Saturation field of competing exchange on a bond-depleted simple cubic lattice, J = (1, 1, −1, 1)

Spins 1/2 sit on an infinite simple cubic lattice with 2/9 of its bonds removed. Its 3D cell has six sites (A1 to A4, B1, B2), and A2(−1,0,0) is A2 shifted by (−1,0,0) cells. Each cell's 14 bonds form four symmetry classes:
class 1, J₁ = 1: A1–A2, A1–A2(−1,0,0), A3–A4, A3–A4(1,0,0) (making chains)
class 2, J₂ = 1: A1–B1(0,0,1), A2–B1, A3–B2(0,0,−1), A4–B2 (making three-site paths)
class 3, J₃ = −1: A1–A3(0,1,1), A2–A4 (making dimers)
class 4, J₄ = 1: A1–B2, A2–B2(1,1,0), A3–B1, A4–B1(−1,−1,0) (making three-site paths)
H = Σ J Sᵢ·Sⱼ − h Σ Sᶻᵢ counts each bond once, with ħ = 1. Bound h*, the least h at which the fully polarized state is a ground state.

Bounds are rounded outwards (lower ones down, upper ones up). Gaps come from the printed bounds.

Let p₁, p₂, p₃, p₄ average the singlet projector Π = 1/4 − S·S by class, and n average ν = 1/2 − Sᶻ. A cell's energy exceeds the polarized state's by −4p₁ − 4p₂ + 2p₃ − 4p₄ + 6hn. Since 0 ≤ Πᵢⱼ ≤ νᵢ + νⱼ, and the antiferromagnetic couplings sum to 4 at A1 and 4 at B1, h* ≤ 4.

Give a magnon, or one flipped spin, the amplitudes u = 2, −2, −2, 2, 3, −3 on A1, A2, A3, A4, B1, B2, changing sign with each step along the second or third axis. A bond's Π is then (Δu)²/2, and by class Σ(Δu)² is 4 × 4² = 64, 4 × 5² = 100, 2 × 4² = 32 and 4 × 5² = 100. So h* ≥ (64 + 100 − 32 + 100)/(2 × 34) = 58/17 > 3.411.

This optimized state lies below the polarized one for h under its entry, by interval arithmetic.
state | h* ≥
one magnon, with Bloch phases (56°, 152°, 152°) per cell | 3.430
A search for compact bound states of two, three or four magnons found none that beats one magnon.

Spread the coefficients of −4p₁ − 4p₂ + 2p₃ − 4p₄ + 6hn over a cluster to make an operator W, perhaps with added terms whose weights cancel over equivalent places. If W ≥ 0, then summing its symmetry copies shows that no state lies below the polarized one, so h* ≤ h. Here are four of 50 clusters tried with tuned weights, each the best trade-off of bound and simplicity in its size range:
I, a class-3 bond with four of its eight neighbours: A1, A3(0,1,1), A2(−1,0,0), A4(1,1,1), B1(0,0,1), B2(0,1,0)
II, a class-3 bond with six of its eight neighbours: A1, A3(0,1,1), A2(−1,0,0), A4(1,1,1), B1(0,0,1), B2(0,1,0), B2, B1(0,1,1)
III, a class-3 bond with six of its eight neighbours and two further sites: A1, A3(0,1,1), A2(−1,0,0), A4(1,1,1), B1(0,0,1), B2(0,1,0), B2, B1(0,1,1), A1(0,1,0), A3(0,0,1)
IV, a square with eight of its ten neighbours: A1, B2, A3(0,0,1), B1(0,0,1), A2, A4(0,0,1), A4, A2(0,0,1), A1(0,−1,0), A3(0,1,1), A2(−1,−1,0), A4(1,1,1)
The table has the best h at which a search by Newton's method certified each, to 0.001, with the number of free weights in brackets.
cluster | sites | equal weights | tuned weights | added pair terms | added three-site terms | gap relative to 3.430 | seconds
I | 6 | 3.562 | 3.446 (1) | none free | none free | 0.47% | 0.5
II | 8 | 4.260 | 3.444 (3) | 3.444 (5) | none free | 0.41% | 1
III | 10 | 4.128 | 3.444 (6) | 3.444 (12) | 3.444 (21) | 0.41% | 6
IV | 12 | 4.640 | 3.435 (8) | 3.431 (26) | not run | 0.029% | 5

At h = 3.44, number the sites of IV from 1 to 12 and share out these weights evenly:
Π, class 1, total −4: −1.26 over 1–5, 3–6; −2.74 over 9–11, 10–12
Π, class 2, total −4: −2.73 over 1–4, 2–3; −1.27 over 2–7, 4–8
Π, class 3, total 2: 1.38 over 1–10, 3–9; 0.62 over 5–7, 6–8
Π, class 4, total −4: −1.27 over 1–2, 3–4; −2.73 over 2–11, 4–12
ν, A sites, total 13.76: 4.69 over 1, 3; 0.79 over 5, 6; 1.02 over 7, 8; 1.69 over 9, 10; 5.57 over 11, 12
ν, B sites, total 6.88: 6.88 over 2, 4
With 1 to 6 flipped spins, W's lowest levels are 0.0037, 0.0028, 0.017, 0.063, 0.18, 0.31, and no other sector of flipped spins goes below the least of them. Interval Cholesky factorization proves W ≥ 0.0027 outside the polarized state, where it vanishes, so h* ≤ 3.44. The table's 3.435 comes from a separate certificate at that h, with the weights tuned to seven decimals.

The best upper bound is the table's entry for IV with added pair terms, whose certificate isn't printed. So 3.430 ≤ h* ≤ 3.431. The two sides are only 0.001 apart.